Temple's inequality for atoms coupled to cavities on a graph of five sites and seven bonds

The bonds ⟨ij⟩ are 1–2, 1–3, 2–3, 2–4, 2–5, 3–4, 3–5. N bosonic excitations hop by −Σ t(bᵢ†bⱼ + bⱼ†bᵢ). On sites 1, 4 and 5 a two-level atom holds at most one, at energy δ, and elsewhere a cavity holds any number, at energy 0. Enclose the lowest eigenvalue E₀ for
  (a) N = 3; t = 2; δ = −3
  (b) N = 3; t = 1; δ = 1
  (c) N = 3; t = 1; δ = 0

Bounds on energies and overlaps are rounded outwards (lower ones down, upper ones up). Percentages come from the rounded numbers as printed.

(a) Use the symmetric wavefunction ψ of the N positions, labelled by the sites' occupations. A hop from a site with n bosons then carries a factor n. No off-diagonal element is positive, so by Perron–Frobenius some ground state is nonnegative and has every symmetry. Up to the site permutations (1 4 5), (1 4) and (2 3), the amplitudes (with their weights) are ψ₁ on 12000 (18), ψ₂ on 11100 (18), ψ₃ on 11010 (36), ψ₄ on 10011 (6), ψ₅ on 03000 (2), ψ₆ on 02100 (6). The weight w counts the configurations that share an amplitude, times N!/Π nᵢ!. H is symmetric for the squared norm Σ wψ², and ⟨H⟩ = Σ wψ(Hψ)/Σ wψ². On the amplitudes, H acts as
  (Hψ)₁ = −3ψ₁ − 4ψ₂ − 8ψ₃ − 2ψ₅ − 2ψ₆
  (Hψ)₂ = −4ψ₁ − 3ψ₂ − 8ψ₃ − 4ψ₆
  (Hψ)₃ = −4ψ₁ − 4ψ₂ − 8ψ₃ − 2ψ₄
  (Hψ)₄ = −12ψ₃ − 9ψ₄
  (Hψ)₅ = −18ψ₁ − 6ψ₆
  (Hψ)₆ = −6ψ₁ − 12ψ₂ − 2ψ₅ − 4ψ₆

Delete row and column 3. What is left maps (1, 1, 1, 2, 2) to (−15, −15, −9, −30, −30), so none of its levels is below the smallest entry-by-entry ratio of the second vector to the first (Barta). By interlacing, the second level of these equations is at least β = −15. Then ⟨(H − E₀)(H − β)⟩ ≥ 0 gives E₀ ≥ ⟨H⟩ − σ²/(β − ⟨H⟩), for a state of variance σ² with ⟨H⟩ < β (Temple), while E₀ ≤ ⟨H⟩.

ψ = (3, 3, 3, 3, 4, 4) has Hψ = (−61, −61, −54, −63, −78, −78), and
  ⟨ψ|ψ⟩ = 162 + 162 + 324 + 54 + 32 + 96 = 830
  ⟨ψ|Hψ⟩ = −3294 − 3294 − 5832 − 1134 − 624 − 1872 = −16050
  ⟨Hψ|Hψ⟩ = 66978 + 66978 + 104976 + 23814 + 12168 + 36504 = 311418
So ⟨H⟩ = −16050/830 = −1605/83 ≤ −19.3373 and σ² = 311418/830 − (16050/830)² ≈ 1.2693. In terms of the three sums, Temple's bound is (β⟨ψ|Hψ⟩ − ⟨Hψ|Hψ⟩)/(β⟨ψ|ψ⟩ − ⟨ψ|Hψ⟩), so E₀ ≥ [−15·(−16050) − 311418]/[−15·830 + 16050] = −19.63.

ψ = (9, 9, 8, 9, 12, 12) has Hψ = (−175, −175, −154, −177, −234, −234), and
  ⟨ψ|ψ⟩ = 1458 + 1458 + 2304 + 486 + 288 + 864 = 6858
  ⟨ψ|Hψ⟩ = −28350 − 28350 − 44352 − 9558 − 5616 − 16848 = −133074
  ⟨Hψ|Hψ⟩ = 551250 + 551250 + 853776 + 187974 + 109512 + 328536 = 2582298
So ⟨H⟩ = −133074/6858 = −7393/381 ≤ −19.4041 and σ² = 2582298/6858 − (133074/6858)² ≈ 0.0151. Then E₀ ≥ [−15·(−133074) − 2582298]/[−15·6858 + 133074] ≥ −19.4077. This state's squared overlap with the ground state is at least (β − ⟨H⟩)/(β − E₀) (Eckart), and so by the lower bound at least 0.999.

Hence −19.4077 ≤ E₀ ≤ −19.4041, a gap of 0.035% of the trial energy's depth below the best unsymmetrized configuration (at −9). Numerically (uncertified) E₀ ≈ −19.40514, so the lower bound has 71% of the slack.

(b) Now
  (Hψ)₁ = ψ₁ − 2ψ₂ − 4ψ₃ − ψ₅ − ψ₆
  (Hψ)₂ = −2ψ₁ + ψ₂ − 4ψ₃ − 2ψ₆
  (Hψ)₃ = −2ψ₁ − 2ψ₂ + ψ₃ − ψ₄
  (Hψ)₄ = −6ψ₃ + 3ψ₄
  (Hψ)₅ = −9ψ₁ − 3ψ₆
  (Hψ)₆ = −3ψ₁ − 6ψ₂ − ψ₅ − 2ψ₆

Delete row and column 2. What is left maps (2, 1, 1, 5, 3) to (−10, −4, −3, −27, −17), so β = −17/3.

ψ = (2, 2, 1, 1, 4, 4) has Hψ = (−14, −14, −8, −3, −30, −30), and
  ⟨ψ|ψ⟩ = 72 + 72 + 36 + 6 + 32 + 96 = 314
  ⟨ψ|Hψ⟩ = −504 − 504 − 288 − 18 − 240 − 720 = −2274
  ⟨Hψ|Hψ⟩ = 3528 + 3528 + 2304 + 54 + 1800 + 5400 = 16614
So ⟨H⟩ = −2274/314 = −1137/157 ≤ −7.2420 and σ² = 16614/314 − (2274/314)² ≈ 0.4637. Then E₀ ≥ [−(17/3)·(−2274) − 16614]/[−(17/3)·314 + 2274] = −2796/371 ≥ −7.5364.

ψ = (6, 6, 3, 2, 13, 13) has Hψ = (−44, −44, −23, −12, −93, −93), and
  ⟨ψ|ψ⟩ = 648 + 648 + 324 + 24 + 338 + 1014 = 2996
  ⟨ψ|Hψ⟩ = −4752 − 4752 − 2484 − 144 − 2418 − 7254 = −21804
  ⟨Hψ|Hψ⟩ = 34848 + 34848 + 19044 + 864 + 17298 + 51894 = 158796
So ⟨H⟩ = −21804/2996 = −5451/749 ≤ −7.2777 and σ² = 158796/2996 − (21804/2996)² ≈ 0.0377. Then E₀ ≥ [−(17/3)·(−21804) − 158796]/[−(17/3)·2996 + 21804] = −2643/362 ≥ −7.3012. This state's squared overlap with the ground state is at least 0.985.

Hence −7.3012 ≤ E₀ ≤ −7.2777, a gap of 0.32% of the trial energy's depth below the best unsymmetrized configuration (at 0). Numerically E₀ ≈ −7.2820, so the lower bound has 82% of the slack.

(c) Now
  (Hψ)₁ = −2ψ₂ − 4ψ₃ − ψ₅ − ψ₆
  (Hψ)₂ = −2ψ₁ − 4ψ₃ − 2ψ₆
  (Hψ)₃ = −2ψ₁ − 2ψ₂ − ψ₃ − ψ₄
  (Hψ)₄ = −6ψ₃
  (Hψ)₅ = −9ψ₁ − 3ψ₆
  (Hψ)₆ = −3ψ₁ − 6ψ₂ − ψ₅ − 2ψ₆

Delete row and column 2. What is left maps (2, 1, 1, 5, 3) to (−12, −6, −6, −27, −17), so β = −6.

ψ = (2, 2, 1, 1, 4, 4) has Hψ = (−16, −16, −10, −6, −30, −30), and
  ⟨ψ|ψ⟩ = 72 + 72 + 36 + 6 + 32 + 96 = 314
  ⟨ψ|Hψ⟩ = −576 − 576 − 360 − 36 − 240 − 720 = −2508
  ⟨Hψ|Hψ⟩ = 4608 + 4608 + 3600 + 216 + 1800 + 5400 = 20232
So ⟨H⟩ = −2508/314 = −1254/157 ≤ −7.9872 and σ² = 20232/314 − (2508/314)² ≈ 0.6368. Then E₀ ≥ [−6·(−2508) − 20232]/[−6·314 + 2508] = −108/13 ≥ −8.3077.

ψ = (8, 8, 5, 4, 14, 14) has Hψ = (−64, −64, −41, −30, −114, −114), and
  ⟨ψ|ψ⟩ = 1152 + 1152 + 900 + 96 + 392 + 1176 = 4868
  ⟨ψ|Hψ⟩ = −9216 − 9216 − 7380 − 720 − 3192 − 9576 = −39300
  ⟨Hψ|Hψ⟩ = 73728 + 73728 + 60516 + 5400 + 25992 + 77976 = 317340
So ⟨H⟩ = −39300/4868 = −9825/1217 ≤ −8.0731 and σ² = 317340/4868 − (39300/4868)² ≈ 0.0136. Then E₀ ≥ [−6·(−39300) − 317340]/[−6·4868 + 39300] = −6795/841 ≥ −8.0797. This state's squared overlap with the ground state is at least 0.996.

Hence −8.0797 ≤ E₀ ≤ −8.0731, a gap of 0.082% of the trial energy's depth below the best unsymmetrized configuration (at 0). Numerically E₀ ≈ −8.07437, so the lower bound has 81% of the slack.